A band-filling lower bound for the Kondo lattice model on the simple cubic lattice at n = 2/5

Spin-½ electrons move on an infinite three-dimensional lattice. Each site i also has a localized spin ½, labelled i′. The bond vectors, in the lattice basis, are (1,0,0), (0,1,0), (0,0,1). Each site has six bonds.

  H = −Σ_bonds t T_ij + Σ_sites J_K S_i·S_i′,

with T_ij = Σ_σ (c†_iσ c_jσ + h.c.), n_i = n_i↑ + n_i↓ and S_i the spin at i. Here t = 1 and J_K = 2. There are n = 2/5 electrons per site, and e is the ground-state energy per site. How well does Pauli's principle for composite fermions bound e?

Bounds are rounded outwards (lower ones down, upper ones up). Gaps and percentages come from the printed numbers.

All sites are equivalent, so a ground state averaged over lattice symmetries and spin rotations has ⟨n_iσ⟩ = 1/5. Let F_i = (S_i′·σ)c_i, with σ the Pauli matrices, and y = S_i·S_i′. Summed over spin, c†F = 2y and F†F = (3/4)n_i − 2y. The mean anticommutators are 1 for c and 3/4 − 2⟨y⟩ for F, with no cross term, and ⟨y⟩ ≥ −3/10 makes the latter at most 27/20. For any μ and λ, H − (μ − 3λ/4)N is a quadratic form in (c, F), and each level ε of the hopping matrix gives it the block [[ε − μ, 0.5 + λ/2], [0.5 + λ/2, λ]]. Since 0 ≤ A†A ≤ {A, A†} for any sum A of these operators, the matching block of occupations lies between 0 and diag(1, 27/20). Its least energy f is the sum of the negative eigenvalues of that diagonal matrix times the form's block. They solve E² − τE + D = 0, with τ the product's trace and D its determinant. With both spins,
  e ≥ 0.4μ − 0.3λ + 2 avg f(ε),
where avg is the mean over the levels.

The band is ε = −2 cos k₁ − 2 cos k₂ − 2 cos k₃. Let w sum the products of t over the walks of j steps from the origin to each site. By j:
    1: 1 on (−1,0,0), (0,−1,0), (0,0,−1), (0,0,1), (0,1,0), (1,0,0). Σw² = 6.
    2: 6 on (0,0,0); 2 on (−1,−1,0), (−1,0,−1), (−1,0,1), (−1,1,0), (0,−1,−1), (0,−1,1), (0,1,−1), (0,1,1), (1,−1,0), (1,0,−1), (1,0,1), (1,1,0); 1 on (−2,0,0), (0,−2,0), (0,0,−2), (0,0,2), (0,2,0), (2,0,0). Σw² = 90.
    3: 15 on 6 sites; 6 on 8 sites; 3 on 24 sites; 1 on 6 sites. Σw² = 1860.
    4: 90 on (0,0,0); 48 on 12 sites; 28 on 6 sites; 12 on 24 sites; 6 on 12 sites; 4 on 24 sites; 1 on 6 sites. Σw² = 44730.
    5: 310 on 6 sites; 180 on 8 sites; 110 on 24 sites; 45 on 6 sites; 30 on 24 sites; 20 on 24 sites; 10 on 24 sites; 5 on 24 sites; 1 on 6 sites. Σw² = 1172556.
    6: 1860 on (0,0,0); 1200 on 12 sites; 795 on 6 sites; 480 on 24 sites; 300 on 12 sites; 210 on 24 sites; 90 on 8 sites; 66 on 6 sites; 60 on 48 sites; 30 on 24 sites; 20 on 12 sites; 15 on 24 sites; 6 on 24 sites; 1 on 6 sites. Σw² = 32496156.
The moment M_j = avg ε^j is (−1)^j w at the start, and M_2j = Σw². So M_2 = 6, M_4 = 90, M_6 = 1860 and M_8 = 44730, and odd ones vanish.

A site's |t| add up to 6, so x = ε/6 lies in [−1, 1], and any polynomial p(x) ≤ f there gives a bound. It suffices that p ≤ 0, p ≤ τ and p² − τp + D ≥ 0, which exact root isolation confirms. The mean of x^j is M_j/6^j, shown rounded where it is long.
  μ = −2, λ = 0.1: τ = ε + 2.135, D = 0.135ε − 0.138375, p = −2.87x² + 1.211x − 0.128, and −0.83 + 2(−0.128 − 2.87 × 1/6) gives e ≥ −2.0427.
  μ = −2.8, λ = 0.1: τ = ε + 2.935, D = 0.135ε − 0.030375, p = −1.146x⁴ + 2.001x³ − 1.118x² + 0.213x − 0.014, and −1.15 + 2(−0.014 − 1.118 × 1/6 − 1.146 × 5/72) gives e ≥ −1.7099.
  μ = −2.6, λ = 0.1: τ = ε + 2.735, D = 0.135ε − 0.057375, p = 1.454x⁶ − 1.24x⁵ − 1.988x⁴ + 2.757x³ − 1.198x² + 0.24x − 0.026, and −1.07 + 2(−0.026 − 1.198 × 1/6 − 1.988 × 5/72 + 1.454 × 0.039866) gives e ≥ −1.6816.
For the last, with each entry rounded from its exact value:
ε | τ | D | roots | f | p
−6 | −3.265 | −0.867 | −3.512, 0.247 | −3.512 | −3.515
−4.5 | −1.765 | −0.665 | −2.084, 0.319 | −2.084 | −2.119
−3 | −0.265 | −0.462 | −0.825, 0.560 | −0.825 | −0.853
−1.5 | 1.235 | −0.260 | −0.183, 1.418 | −0.183 | −0.210
0 | 2.735 | −0.057 | −0.021, 2.756 | −0.021 | −0.026
1.5 | 4.235 | 0.145 | 0.035, 4.200 | 0 | −0.006
3 | 5.735 | 0.348 | 0.061, 5.674 | 0 | −0.001
4.5 | 7.235 | 0.550 | 0.077, 7.158 | 0 | −0.021
6 | 8.735 | 0.753 | 0.087, 8.648 | 0 | −0.001

Upper bounds come from trial states. Uncorrelated sites, filled at random so as to minimize just the on-site terms, have energy −0.6. A Fermi sea among frozen local spins (hardly any net spin) gives e ≤ −1.4075. Separate rods holding 1/2 of the bonds, in matrix-product states of bond dimension 50, give e ≤ −1.2029. A gap is the distance from a lower bound to −1.4075, relative to the energy −0.6 + 1.4075 = 0.8075 gained over the uncorrelated sites.

Higher degrees use longer walks:
highest degree allowed | μ | λ | lower bound | gap | seconds
2 | −2 | 0.1 | −2.0427 | 79% | 0.2
4 | −2.8 | 0.1 | −1.7099 | 37% | 0.2
6 | −2.6 | 0.1 | −1.6816 | 34% | 0.2
8 | −2.53 | 0.16 | −1.6533 | 30% | 0.3
12 | −2.54 | 0.16 | −1.6503 | 30% | 0.4
16 | −2.53 | 0.12 | −1.6480 | 30% | 0.5
24 | −2.53 | 0.14 | −1.6457 | 29% | 1

Bounding the two parts of H separately gives −1.3905 for the free band (at degree 24) and −0.6 for the on-site term, or −1.9905 together, a gap of 72%. The table's last row closes 59% of that. With λ = 0, which leaves out the identity for F†F, degree 24 gives −1.7384 in place of −1.6457.

Anderson's bound instead spreads one cell of H − μN over equivalent terms of an operator h on the sites 000 001 010 100, numbered from 1, and takes its lowest level over all particle numbers. Sites are named by position, so 100 is the site at (1,0,0). The best weights, at μ = −5.34, round to
  h = −3(T_12 + T_13 + T_14)/3 + 0.87 S_1·S_1′ + 1.13(S_2·S_2′ + S_3·S_3′ + S_4·S_4′)/3 + 2.87 n_1 + 2.47(n_2 + n_3 + n_4)/3.
With 0, 1, 2, … electrons the lowest levels are about 0.00, −0.398, −0.399, 0.12, 0.83, 1.84, 2.94, 6.31, 10.68. The proved minimum gives e ≥ −0.3986 − 5.34 × 0.4 = −2.5346. A separate certificate, not shown, has less rounded coefficients, and its own minimum over all particle numbers gives −2.5343.
Below, n varies, and new upper bounds are from mean-field states.
n | separate parts | degree 24 | cluster | upper bound
1/4 | −1.3897 | −1.1720 | −1.7230 | −1.0233
2/5 | −1.9905 | −1.6457 | −2.5343 | −1.4075
1/2 | −2.3356 | −1.9033 | −3.0573 | −1.6130
3/4 | −3.0406 | −2.3743 | −3.4851 | −1.9456
1 | −3.5252 | −2.6132 | −3.6108 | −2.1119
The cluster never beats the degree-24 bound here.

Result: −1.6457 ≤ e ≤ −1.4075, a gap of 29%. The lower bound comes from band filling at degree 24, by a separate certificate that is not shown.